The saturation field of the spin-3/2 Heisenberg bond-alternating chain with biquadratic and bicubic exchange

Each cell n ∈ ℤ has spins aₙ and bₙ of length 3/2 (ħ = 1), and

H = H₀ − h Sᶻ_total, with H₀ = Σₙ [aₙ·bₙ + 0.75 bₙ·aₙ₊₁ − 0.5 (aₙ·bₙ)² − 0.375 (bₙ·aₙ₊₁)² + 0.02 (aₙ·bₙ)³].

Bracket h_sat, the least h at which the polarized state is a ground state.

Bounds, and their ratios to the one-magnon threshold h₁, are rounded outwards (lower ones down, upper ones up). Those ratios and the excesses come from the printed numbers.

The polarized state has ⟨H₀⟩ = 9/4 + 0.75 × 9/4 − 0.5 × 81/16 − 0.375 × 81/16 + 0.02 × 729/64 = −423/1600 per cell. A magnon (one spin lowered by a step) of momentum k costs an eigenvalue of h + T, where the Hermitian matrix T has

T_aa = −1239/1600, T_bb = −1239/1600, T_ab = 789/1600 + 0.28125 e^(−ik).

With u = cos k, det(h + T) = h² − (1239/800)h − (7101/25600)u + 7101/25600. This is h(h − 1239/800) at k = 0 and (h − 0.5625)(h − 789/800) at k = π. Over all k, the largest root in h occurs at k = 0. Below it a magnon lowers the energy, so h_sat ≥ h₁ = 1.54875.

N magnons that change H₀ by E prove h_sat ≥ −E/N. A site named twice is lowered twice. On Bloch sums of the magnon pairs a₁a₁, a₁b₁, b₁b₁ and b₁a₂ with momentum 0, H₀ changes by [[−4.24875, 1.37875√3, −2.7, 0.9375√3], [1.37875√3, −3.32, 1.37875√3, 0], [−2.7, 1.37875√3, −4.24875, 0.9375√3], [0.9375√3, 0, 0.9375√3, −2.86125]], with lowest level at most −9.5627, so h_sat ≥ 4.7813, above h₁. Each row below limits the span from the first magnon to the last, in sites ordered a₁, b₁, a₂, …, which cramps the larger N.

N | greatest span | states | momentum | mean span | h_sat ≥ | above h₁?
2 | 48 | 98 | 0 | 0.3 | 4.7906 | yes
3 | 24 | 650 | 0 | 0.6 | 5.4909 | yes
4 | 12 | 908 | 0 | 2.7 | 4.8653 | yes
5 | 8 | 956 | 0 | 3.9 | 5.2038 | yes
6 | 6 | 784 | 0 | 4.1 | 5.3966 | yes

The three magnons favour a₁a₁a₁ (26%), b₁b₁b₁ (26%) and a₁a₁b₁ (14%), with the rest spread over other configurations.

From above, H is the sum of the translates of

K = a₁·b₁ + (3/4) b₁·a₂ − (1/2) (a₁·b₁)² − (3/8) (b₁·a₂)² + (1/50) (a₁·b₁)³ − h[(1/2) (aᶻ₁ + aᶻ₂) + bᶻ₁],

whose polarized state lies below all its states with 1, 2, 3 and 4 magnons beyond h ≈ 1.651, 5.419, 6.4391 and 5.547 respectively (no larger number needs more than the highest of these), so h_sat ≤ 6.440. Longer runs of sites, and added terms that cancel between translates, give these upper bounds:

best cluster tried of each length | equal shares | best terms added | excess over 5.4909 | time
a₁b₁a₂ | 6.440 | 5.983 | 9.0% | 0.07 s
b₁…a₃ | 9.057 | 5.596 | 1.9% | 0.2 s
a₁…a₃ | 6.945 | 5.508 | 0.31% | 2 s

So 5.4909 ≤ h_sat ≤ 5.508, which is 3.5 to 3.6 times h₁. The lower bound comes from the row with N = 3 and greatest span 24, and the upper from the row a₁…a₃, by separate certificates that are not printed.

With coupling g on (aₙ·bₙ)³, and 2, 3 and 4 magnons kept within spans of only 32, 16 and 10 sites, which can understate or hide their binding:

g | h₁ | reached at | from 2 to 4 magnons | best upper bound on a₁…a₃
0.01 | 2289/1600 ≈ 1.4306 | k = 0 | 5.2988 (N = 3) | 5.3160
0.03 | 2667/1600 ≈ 1.6669 | k = 0 | 5.6844 (N = 3) | 5.7007
0.04 | 1.785 | k = 0 | 5.8792 (N = 3) | 5.8950
0.06 | 2.02125 | k = 0 | 6.2722 (N = 3) | 6.2869
0.08 | 2.2575 | k = 0 | 6.6693 (N = 3) | 6.6829